Quantum Max Cut on a bipartite graph with 13 vertices and 20 edges

On 13 qubits, hᵢⱼ = (1 − SWAPᵢⱼ)/2 projects on a singlet. Bound the top eigenvalue λ of Σ hᵢⱼ over the 20 edges 1–2, 1–6, 2–3, 2–9, 3–4, 3–8, 3–10, 3–12, 4–5, 4–9, 5–6, 6–7, 6–11, 6–13, 7–8, 8–9, 9–10, 9–12, 10–11, 12–13.

Bounds are rounded outwards (lower ones down, upper ones up). Percentages come from the printed bounds, and the share of λ that the cut achieves is rounded down.

Any state's score bounds λ from below. A maximum cut, {1,3,5,7,9,11,13} | {2,4,6,8,10,12}, takes every edge, and scores 20/2 as a product state. Singlets on the matching 2–9, 3–12, 4–5, 6–13, 7–8, 10–11 leave 1/4 on the other edges, and score 6 + 14/4 = 9.5.

From above, a star of d edges has Σh ≤ (d+1)/2, so the positive parts of 2⟨h⟩ − 1 form a fractional matching. Its dual, yᵢ + yⱼ ≥ 1 with y = 1 on {2,4,6,8,10,12} (0 elsewhere), gives λ ≤ (20 + 6)/2 = 13.

Squares of Hermitian operators are nonnegative, and expand by h² = h and {hᵢⱼ, hᵢₖ} = (hᵢⱼ + hᵢₖ − hⱼₖ)/2. Images are under the 240 symmetries generated by (10 12)(11 13), (7 11)(8 10), (4 8)(5 7), (3 9) and (1 5)(2 4).
  (7 − 4h₁,₂ − 3(h₂,₃ + h₂,₉))² = 49 − 28h₁,₂ − 22.5(h₂,₃ + h₂,₉) − 6(h₁,₃ + h₁,₉) − 4.5h₃,₉, weight 6, 5 images
  (3 − (h₂,₃ + h₃,₄ + h₃,₈ + h₃,₁₀ + h₃,₁₂))² = 9 − 3(h₂,₃ + h₃,₄ + h₃,₈ + h₃,₁₀ + h₃,₁₂) − 0.5(h₂,₄ + h₂,₈ + h₂,₁₀ + h₂,₁₂ + h₄,₈ + h₄,₁₀ + h₄,₁₂ + h₈,₁₀ + h₈,₁₂ + h₁₀,₁₂), weight 11, 2 images
  (3 − (h₁,₆ + h₅,₆ + h₆,₇ + h₆,₁₁ + h₆,₁₃))² = 9 − 3(h₁,₆ + h₅,₆ + h₆,₇ + h₆,₁₁ + h₆,₁₃) − 0.5(h₁,₅ + h₁,₇ + h₁,₁₁ + h₁,₁₃ + h₅,₇ + h₅,₁₁ + h₅,₁₃ + h₇,₁₁ + h₇,₁₃ + h₁₁,₁₃), weight 56
The weighted sum is ≥ 0, with constant 5×6×49 + 2×11×9 + 56×9 = 2172. Dropping non-edges, each coefficient of −h should reach 168:
  1–2, 4–5, 7–8, 10–11, 12–13: 6×28 = 168
  1–6, 5–6, 6–7, 6–11, 6–13: 56×3 = 168
  10 edges like 2–3: 6×22.5 + 11×3 = 168
So λ ≤ 2172/168 < 12.9286.

Diagonalization certifies 12.3066 ≤ λ ≤ 12.3067. Measured from the lower end, the stars are 5.6% off and these squares 5.1%. At level k of a hierarchy, a semidefinite program finds the best sum of squares of degree-k polynomials in Paulis or swaps:
  Pauli level 1 (10 moments): λ ≤ 20.0001, 63% off
  swap level 1 (72 moments): λ ≤ 12.4397, 1.1% off
  Pauli level 2 (72 moments): λ ≤ 12.3531, 0.38% off
  swap level 1 plus products of two edges (157 moments, 0.2 s): λ ≤ 12.3080, 0.011% off

Uncertified ⟨h⟩ at swap level 1 (in brackets, the top eigenstate), for one edge of each symmetry class: 0.76 (0.75) on 1–2, 0.58 (0.57) on 1–6, 0.58 (0.57) on 2–3.

Total spin 13/2 scores 0. For each lower total spin S, the top eigenvalue, and its bound from swap level 1 with ⟨hS²⟩ = S(S+1)⟨h⟩ imposed:
  S = 11/2, irrep [12,1], dimension 13 − 1 = 12: x/2 ≈ 3.712, where x³ − 15x² + 65x − 65 = 0; bound 3.712
  S = 9/2, irrep [11,2], dimension 78 − 13 = 65: 6.844; bound 6.927
  S = 7/2, irrep [10,3], dimension 286 − 78 = 208: 9.430; bound 9.538
  S = 5/2, irrep [9,4], dimension 715 − 286 = 429: 10.634; bound 10.898
  S = 3/2, irrep [8,5], dimension 1287 − 715 = 572: 11.617; bound 11.901
  S = 1/2, irrep [7,6], dimension 1716 − 1287 = 429: 12.307; bound 12.432
Only S = 1/2 has a bound reaching λ.

By the printed squares alone, the cut achieves 10/12.9286 ≥ 77.3% of λ.